Ground-state bootstrap of two coupled Kerr oscillators and one linear mode with one- and two-photon driving

Bosonic modes a, b and c have, with no cut-off on the number of quanta,
  H = a†²a² − a†a + 2(a†² + a²) + b†²b² + (b† + b) + 2c†c + 0.25(a†²b + b†a²) + 0.5(b†c† + bc).
Bound its lowest eigenvalue E₀ on both sides.

Bounds, including derived ones, are rounded outwards (lower ones down, upper ones up). Widths and growth factors come from the printed numbers.

Means are taken in a ground state, averaged over a → −a and complex conjugation, so they are real. The equations of motion are
  [a, H] = 2a†a² + 0.5a†b + 4a† − a
  [b, H] = 2b†b² + 0.25a² + 0.5c† + 1
  [c, H] = 0.5b† + 2c
Stationarity, ⟨[O, H]⟩ = 0, gives
  O = b: 2⟨b†b²⟩ + 0.25⟨a²⟩ + 0.5⟨c⟩ + 1 = 0
  O = c: 0.5⟨b⟩ + 2⟨c⟩ = 0
  O = a²: 4⟨a†a³⟩ + ⟨a†ab⟩ + 8⟨a†a⟩ + 0.5⟨b⟩ + 4 = 0
  O = b²: 4⟨b†b³⟩ + 0.5⟨a²b⟩ + 2⟨b²⟩ + ⟨c†b⟩ + 2⟨b⟩ = 0
  O = c²: ⟨c†b⟩ + 4⟨c²⟩ = 0
No operator lowers the ground energy, so ⟨O†[H, O]⟩ ≥ 0:
  O = a: −2⟨a†²a²⟩ − 0.5⟨b†a²⟩ − 4⟨a²⟩ + ⟨a†a⟩ ≥ 0
  O = a†: 2⟨a†²a²⟩ + 0.5⟨b†a²⟩ + 4⟨a²⟩ + 3⟨a†a⟩ − 1 ≥ 0
  O = b: −2⟨b†²b²⟩ − 0.25⟨b†a²⟩ − 0.5⟨bc⟩ − ⟨b⟩ ≥ 0
  O = b†: 2⟨b†²b²⟩ + 0.25⟨b†a²⟩ + 4⟨b†b⟩ + 0.5⟨bc⟩ + ⟨b⟩ ≥ 0
  O = a†a: −⟨b†a²⟩ − 8⟨a²⟩ ≥ 0
  O = a†b: 2⟨a†²b†a²b⟩ − 2⟨a†b†²ab²⟩ − 0.25⟨a†b†a³⟩ + 0.5⟨b†²a²b⟩ + 4⟨b†a²b⟩ + 3⟨a†b†ab⟩ − 0.5⟨a†abc⟩ − 2⟨b†²b²⟩ − 0.25⟨b†a²⟩ − ⟨a†ab⟩ − ⟨b†b⟩ − 0.5⟨bc⟩ − ⟨b⟩ ≥ 0

By themselves, squares O†O with O above weight 2 add nothing, since their leading terms can't cancel. They count in the rows that impose both ⟨O†O⟩ ≥ 0 and ⟨O†[H, O]⟩ ≥ 0. The weights are 1 for a and b and 2 for c. The table has the least and greatest ⟨H⟩ that the constraints allow, for all O up to a weight, from exactly checked semidefinite duals. The width between them is relative to 0.293, the best upper bound's gain over the best coherent state, whose energy is about −6.639.

constraints | free moments | lower | upper | width | seconds
squares only | 32 | −7.065 | none | — | 0.04
both, weight 2 | 42 | −7.065 | −3.621 | 12 | 0.1
both, weight 3 | 144 | −7.023 | −6.847 | 0.60 | 4
both, weight 4 | 359 | −6.932333 | −6.909 | 0.080 | 62

A trial state with 18 oscillator states a mode gives E₀ ≤ −6.932312. With constraints left out at weight 3, each bound's distance from the opposite end of the best interval, [−6.932333, −6.932312], grows by the factor in brackets:

restriction | lower | upper
O above weight 2 only annihilates | −7.053 (×1.3) | −6.386 (×6.4)
O above weight 2 has at most one creation operator | −7.042 (×1.2) | −6.705 (×2.7)
no O above weight 2 mixes modes | −7.033 (×1.1) | −6.627 (×3.6)
⟨O†[H, O]⟩ ≥ 0 only to weight 2, stationarity kept | −7.030 (×1.1) | −6.743 (×2.2)
⟨O†O⟩ only to weight 2 | −7.058 (×1.4) | −5.378 (×18)

With ⟨H⟩ at most the trial state's energy, the constraints bound other means, beside uncertified values.

mean of | certified at weight 3 | an optimum with squares only
a†a | [2.38, 2.50] | 2.51
b†b | [0.679, 0.753] | 0.77
c†c | [0.0498, 0.0550] | 0.073
a†²a² | [5.07, 5.48] | 5.35
a†² + a² | [−4.64, −4.48] | −4.59
a†b†ab | [1.66, 1.92] | 1.98

The best coherent state, rounded to a = 1.5i, b = −0.6 and c = 0.2, gives E₀ ≤ −6.622. The ratio ⟨a†²a²⟩/⟨a†a⟩² is in [0.81, 0.97], so the number distribution is narrower than Poisson's.